The order of the low levels of LiH₂³⁺ (triangle with sides R and 3R/2 at 60°, R = 1.25 bohr)

Two electrons move in the continuum around fixed nuclei: Li is a distance R from H(1) and H(2) is 3R/2 from it, at an angle of 60°, where R = 1.25. In atomic units Ĥ = h₁ + h₂ + 1/r₁₂, with h = −∇²/2 − 3/r_Li − 1/r_H(1) − 1/r_H(2). Energies omit the nuclear repulsion, 3/1.25 + 3/1.6536 + 1/1.875 ≈ 4.748. The point group is Cs, with Li at (−0.32, 0.31, 0), H(1) at (−0.32, −0.94, 0) and H(2) at (1.30, 0, 0). Levels are numbered 1¹A′, 2¹A′, … in each sector. How much of their order can be proved?

Bounds are rounded outwards (lower ones down, upper ones up). Gaps come from the printed numbers.

The states of h below −0.58 are counted by the eigenvalues above 1 of its Birman–Schwinger kernel. Expanding that in 1950 Sturmians, with a bound on the rest, shows that eigenvalue number 31 is at most 0.958, so there are only 30: 20×a′ + 10×a″. Gaussian orbitals |i⟩ approximate those, and 11×a′ + 4×a″ more allow for correlation. Bounds on their residuals prove h ≥ Σ eᵢ|i⟩⟨i| − 0.58(1 − P), where P projects on all 45. These are the main ones used below, with their radius about the centre of charge, their mean inverse distance from each kind of centre (which shows where they sit) and their e:

orbital | √⟨r²⟩ | ⟨1/r_Li⟩ | ⟨1/r_H(1)⟩ | ⟨1/r_H(2)⟩ | e
1a′ | 0.710 | 2.98 | 0.83 | 0.62 | −5.926
2a′ | 1.31 | 0.95 | 1.18 | 0.84 | −2.891
3a′ | 1.44 | 0.81 | 0.87 | 0.95 | −2.600
1a″ | 1.52 | 0.86 | 0.66 | 0.55 | −2.252
4a′ | 2.0 | 0.85 | 0.52 | 0.43 | −2.002
5a′ | 2.1 | 0.64 | 0.57 | 0.75 | −1.549
6a′ | 2.4 | 0.53 | 0.57 | 0.54 | −1.412

Without repulsion a configuration has its bare energy, the sum of its e. A state with an electron outside P is only known to lie above −5.926 − 0.58 = −6.506, a ceiling on every bound from these orbitals. Bazley's projection restores part of the repulsion: by Cauchy–Schwarz, 1/r₁₂ is at least the operator that is (Q r₁₂ Q)⁻¹ on a set Q of configurations and 0 elsewhere, so that replacement lowers every level. Here Q holds all 2025 products, and the true Ĥ in the same space gives upper bounds (26 s). Each gap is relative to the level's distance below the one-electron ion at −5.923.

level | leading configuration (uncertified) | its bare energy | lower | upper | gap
1¹A′ | (1a′)² 96% | −5.926 − 5.926 = −11.852 | −10.253 | −10.133 | 2.9%
1³A′ | 1a′ 2a′ 96% | −5.926 − 2.891 = −8.817 | −8.114 | −8.100 | 0.64%
2¹A′ | 1a′ 2a′ 88% | −5.926 − 2.891 = −8.817 | −7.982 | −7.937 | 2.2%
2³A′ | 1a′ 3a′ 96% | −5.926 − 2.600 = −8.526 | −7.831 | −7.817 | 0.74%
3¹A′ | 1a′ 3a′ 89% | −5.926 − 2.600 = −8.526 | −7.763 | −7.737 | 1.4%
1³A″ | 1a′ 1a″ 95% | −5.926 − 2.252 = −8.178 | −7.474 | −7.461 | 0.85%
1¹A″ | 1a′ 1a″ 91% | −5.926 − 2.252 = −8.178 | −7.408 | −7.384 | 1.6%
3³A′ | 1a′ 4a′ 95% | −5.926 − 2.002 = −7.928 | −7.302 | −7.292 | 0.73%
4¹A′ | 1a′ 4a′ 88% | −5.926 − 2.002 = −7.928 | −7.229 | −7.206 | 1.8%
4³A′ | 1a′ 5a′ 84% | −5.926 − 1.549 = −7.475 | −6.938 | −6.921 | 1.7%
5¹A′ | 1a′ 5a′ 85% | −5.926 − 1.549 = −7.475 | −6.911 | −6.887 | 2.5%
5³A′ | 1a′ 6a′ 78% | −5.926 − 1.412 = −7.338 | −6.894 | −6.879 | 1.6%

The same calculation puts every other level at −6.877 or above, so exactly 6·1 + 6·3 = 24 states lie lower, counting each level's spin and spatial degeneracy. The proved order is 1¹A′ < 1³A′ < 2¹A′ < 2³A′ < 3¹A′ < 1³A″ < 1¹A″ < 3³A′ < 4¹A′ < 4³A′ < {5¹A′, 5³A′}, with overlapping enclosures in braces.

Separate Temple–Lehmann bounds with correlated Gaussians narrow 1¹A′ to [−10.1418775, −10.1418648], 1³A′ to [−8.10341, −8.10240], 2¹A′ to [−7.9444, −7.9432], 3¹A′ to [−7.7420, −7.7403] and 1³A″ to [−7.463414, −7.463025].

Where one configuration makes up at least half of both a triplet and a singlet of the same symmetry, the best of these enclosures test Hund's rule. The means are those of the pure configuration in each spin:

configuration | levels | ⟨r₁₂⟩ | ⟨1/r₁₂⟩ | singlet − triplet | lower level
1a′ 2a′ | 1³A′, 2¹A′ | 1.55, 1.44 | 0.746, 0.952 | [0.15800, 0.16021] | triplet
1a′ 3a′ | 2³A′, 3¹A′ | 1.59, 1.48 | 0.737, 0.858 | [0.0750, 0.0907] | triplet
1a′ 1a″ | 1³A″, 1¹A″ | 1.56, 1.45 | 0.763, 0.903 | [0.055025, 0.079414] | triplet
1a′ 4a′ | 3³A′, 4¹A′ | 1.76, 1.70 | 0.676, 0.821 | [0.063, 0.096] | triplet
1a′ 5a′ | 4³A′, 5¹A′ | 2.05, 2.02 | 0.592, 0.650 | [0.010, 0.051] | triplet